A copper complex with 2 nuclei, in a field

An electron spin 1/2 has H = 80 Sᶻ + Σ A S·I (model values, MHz) with 1 × ⁶³Cu (I = 3/2, A = 50) and 1 × ¹H (I = 1/2, A = 10). Bound the lowest energy E at M = Sᶻ + Σ Iᶻ = −1/2 and 1/2.

Bounds are rounded outwards (lower ones down, upper ones up), and the pieces' minima and the coefficients in Hψ/ψ are rounded down. Gains and percentages come from the printed bounds.

A star of bonds has no sign problem, so by Perron–Frobenius each group's total spin K is maximal in the lowest state, K = (3/2, 1/2). Give each a piece A S·K + βSᶻ − μm, with m = Sᶻ + Kᶻ. These sum to H − μM if Σβ = 80 + μ, and then E ≥ μM + the sum of their minima. Their lower Breit–Rabi levels are −A/4 − μm − ½√(A²(K+½)² + 2Aβm + β²), or AK/2 ± β/2 − μm in the stretched states m = ±(K+½). With μ = 0, β = (66, 14) gives E ≥ −84.881 − 11.103 = −95.984 at every M.

Barta's bound is E ≥ min Hψ/ψ for any ψ > 0, with the off-diagonal elements made negative. View a group as 2K qubits with n up, and take ψ = Π zⁿ. To the diagonal energy, flip-flops add −Σ|A|z(2K − n)/2 with the electron up, and −Σ|A|n/(2z) with it down.

M = −1/2. The basis state Sᶻ = −1/2, Kᶻ = (1/2, −1/2) gives E ≤ −(80 + 50×1/2 − 10×1/2)/2 = −50. With μ = −17 the minima are:
  A = 50, β = 73, at m = 0: −12.5 − ½√(100² + 73²) ≥ −74.406
  A = 10, β = −10, at m = 0: −2.5 − ½√(10² + 10²) ≥ −9.572
So E ≥ −74.406 − 9.572 + 8.5 = −75.478. With z = (1.26, 1), Hψ/ψ is at least:
  electron up, Σn = 1: −99.5 + 56.5n₁ + 10n₂, least at (0, 1): −89.5
  electron down, Σn = 2: 0 − 44.842n₁ − 10n₂, least at (2, 0): −89.684
So E ≥ −89.684 by Barta. Diagonalizing 4 states certifies [−75.231, −75.230], with ⟨Kᶻ⟩ ≈ (0.28, −0.49).

M = 1/2. The basis state Sᶻ = −1/2, Kᶻ = (3/2, −1/2) gives E ≤ −(80 + 50×3/2 − 10×1/2)/2 = −75. With μ = −13 the minima are:
  A = 50, β = 72, at m = 1: −12.5 + 13 − ½√(100² + 7200 + 72²) ≥ −74.307
  A = 10, β = −5, at m = 0: −2.5 − ½√(10² + 5²) ≥ −8.091
So E ≥ −74.307 − 8.091 − 6.5 = −88.898. With z = (2.66, 1), Hψ/ψ is at least:
  electron up, Σn = 2: −204.5 + 91.5n₁ + 10n₂, least at (1, 1): −103
  electron down, Σn = 3: 0 − 34.399n₁ − 10n₂, least at (3, 0): −103.197
So E ≥ −103.197 by Barta. Diagonalizing 4 states certifies [−88.7125, −88.7124], with ⟨Kᶻ⟩ ≈ (1.39, −0.48).

Each bound's distance from the upper end of E's enclosure, relative to that end's gain below the basis state. The last two bounds optimize a log ψ that is quadratic in the n's:
M | gain | pieces | Barta | quadratic, lower | quadratic, upper
−1/2 | 25.23 | 0.98% | 57% | −75.231 (<0.01%) | −75.230 (<0.01%)
1/2 | 13.7124 | 1.4% | 106% | −88.7125 (<0.01%) | −88.7124 (<0.01%)